Ground-state bootstrap of a Fermi–Pasta–Ulam–Tsingou chain with fixed ends

On the whole of ℝ², with ħ = 1, H = ½(p_x² + p_y²) + V and
  V = 0.25[x³ + (y − x)³ − y³] + 0.25[x⁴ + (y − x)⁴ + y⁴] − 0.5y².
Bound the ground energy E₀ on both sides.

Bounds, including derived ones, are rounded outwards (lower ones down, upper ones up). Widths, growth factors and percentages come from the printed numbers, and keep two significant digits.

Expanded, V = 0.5x⁴ − x³y + 1.5x²y² − xy³ + 0.5y⁴ + 0.75x²y − 0.75xy² − 0.5y². The partial derivatives of V are
  V_x = 2x³ − 3x²y + 3xy² − y³ + 1.5xy − 0.75y²
  V_y = −x³ + 3x²y − 3xy² + 2y³ + 0.75x² − 1.5xy − y
Stationarity, ⟨[H, O]⟩ = 0, gives
  O = xp_x: ⟨p_x²⟩ = 2⟨x⁴⟩ − 3⟨x³y⟩ + 3⟨x²y²⟩ − ⟨xy³⟩ + 1.5⟨x²y⟩ − 0.75⟨xy²⟩
  O = yp_y: ⟨p_y²⟩ = −⟨x³y⟩ + 3⟨x²y²⟩ − 3⟨xy³⟩ + 2⟨y⁴⟩ + 0.75⟨x²y⟩ − 1.5⟨xy²⟩ − ⟨y²⟩
  O = p_x: 2⟨x³⟩ − 3⟨x²y⟩ + 3⟨xy²⟩ − ⟨y³⟩ + 1.5⟨xy⟩ − 0.75⟨y²⟩ = 0
  O = p_y: −⟨x³⟩ + 3⟨x²y⟩ − 3⟨xy²⟩ + 2⟨y³⟩ + 0.75⟨x²⟩ − 1.5⟨xy⟩ − ⟨y⟩ = 0
So E₀ = ⟨ε⟩, with ε = 1.5x⁴ − 3x³y + 4.5x²y² − 3xy³ + 1.5y⁴ + 1.875x²y − 1.875xy² − y².

Every state has ⟨O†O⟩ ≥ 0, and the ground state also has ⟨O†[H, O]⟩ ≥ 0, as O cannot lower its energy. For O = ∂_x + W, with a polynomial W, these are ⟨P⟩ ≥ 0 and ⟨N⟩ ≥ 0, where
  P = xV_x + W² − W_x, N = ½V_xx − 2WV_x + 0.5|∇W|², and likewise in the other variables.

From below:
  O = ∂_x − 0.1 + 1.2x − 0.4y + 0.2x² + 0.2xy − 0.2y²: P₁ = 2.04x⁴ − 2.92x³y + 2.96x²y² − 1.08xy³ + 0.04y⁴ + 0.48x³ + 1.82x²y − 1.39xy² + 0.16y³ + 1.4x² − xy + 0.2y² − 0.64x − 0.12y − 1.19
  O = ∂_y − 0.4x + 0.8y + 0.3x² − 0.4xy: P₂ = 0.09x⁴ − 1.24x³y + 3.16x²y² − 3xy³ + 2y⁴ − 0.24x³ + 1.55x²y − 2.14xy² + 0.16x² − 0.64xy − 0.36y² + 0.4x − 0.8
  ε − 0.5P₁ − 0.5P₂ = 0.435x⁴ − 0.92x³y + 1.44x²y² − 0.96xy³ + 0.48y⁴ − 0.12x³ + 0.19x²y − 0.11xy² − 0.08y³ − 0.78x² + 0.82xy − 0.92y² + 0.12x + 0.06y + 0.995
This equals 0.48 + vᵀGv, where the positive pivots of G's Gaussian elimination show that it is a sum of squares:
  v = (y², xy, x², y, x, 1), G = [0.48, −0.48, 0.411, −0.04, −0.067, −0.475; −0.48, 0.618, −0.46, 0.012, 0.106, 0.435; 0.411, −0.46, 0.435, −0.011, −0.06, −0.425; −0.04, 0.012, −0.011, 0.03, −0.025, 0.03; −0.067, 0.106, −0.06, −0.025, 0.07, 0.06; −0.475, 0.435, −0.425, 0.03, 0.06, 0.515], pivots ≈ 0.48, 0.14, 0.066, 0.018, 0.014, 0.0090
Hence E₀ ≥ 0.48.

Give weight 1 to x and y and weight 2 to each momentum. Both conditions, for all O up to a total weight, and stationarity, for products of two such O, form a semidefinite program in the moments. Its least and greatest ⟨H⟩ bound E₀, and its duals are checked exactly. The width between the bounds is relative to the zero-point energy, E₀ − min V ≈ 1.36.

constraints | free moments | lower | upper | width | seconds
⟨V⟩ with position moments only | 14 | −0.4617 | none | — | 0.01
weight 2, without ⟨O†[H, O]⟩ ≥ 0 | 11 | 0.57 | none | — | 0.02
weight 2 (8 operators) | 15 | 0.57 | 1.33 | 0.56 | 0.03
weight 3 (16 operators) | 33 | 0.8905 | 0.967 | 0.056 | 0.07
weight 4 (30 operators) | 50 | 0.897444 | 0.8991 | 0.0012 | 0.3
weight 5 (50 operators) | 83 | 0.89748988 | 0.8974938 | 2.9×10⁻⁶ | 2
weight 6 (80 operators) | 113 | 0.89749007 | 0.89749009 | 1.5×10⁻⁸ | 13

Trial states give E₀ ≤ 1.05 (Hartree product) and E₀ ≤ 0.89749008 (44 oscillator states a variable). The bootstrap's upper bound passes the first at weight 3.

With constraints left out at weight 4, each bound's distance from the opposite end of the best interval, [0.89749007, 0.89749008], grows by the factor in brackets:

restriction | lower | upper
no O above weight 2 mixes variables | 0.876 (×470) | 0.961 (×39)
⟨O†[H, O]⟩ ≥ 0 only to weight 3, stationarity kept | 0.8913 (×130) | 0.967 (×43)
⟨O†O⟩ only to weight 3 | 0.8939 (×78) | 0.930 (×20)
no O of weight 4 acts on x | 0.8952 (×50) | 0.936 (×24)
no O of weight 4 acts on y | 0.8933 (×91) | 0.948 (×31)

The same constraints bound other means. The further columns are uncertified.

mean of | certified at weight 4 | a loose optimum at weight 2, without ⟨O†[H, O]⟩ ≥ 0 | Hartree product state
x | [0.0502, 0.0526] | 0.100 | 0.059
y | [0.0198, 0.0238] | 0.074 | −0.071
x² | [0.4042, 0.4059] | 0.49 | 0.31
y² | [0.5184, 0.5224] | 0.82 | 0.38
xy | [0.1839, 0.1863] | 0.28 | −0.0042
x⁴ | [0.4500, 0.4519] | 0.50 | 0.26
p_x² | [0.7685, 0.7699] | 0.68 | 0.83

The covariance of x and y is in [0.1826, 0.1854], so they are correlated. A Gaussian with variances 0.3 and 0.35, centred at (0.05, −0.06), gives E₀ ≤ 1.062, above the best upper bound by 12% of the zero-point energy. The harmonic approximation min V + ½Σω, with min V ≈ −0.462 and ω ≈ 1.36, 2.44, gives 1.438, which is provably too high.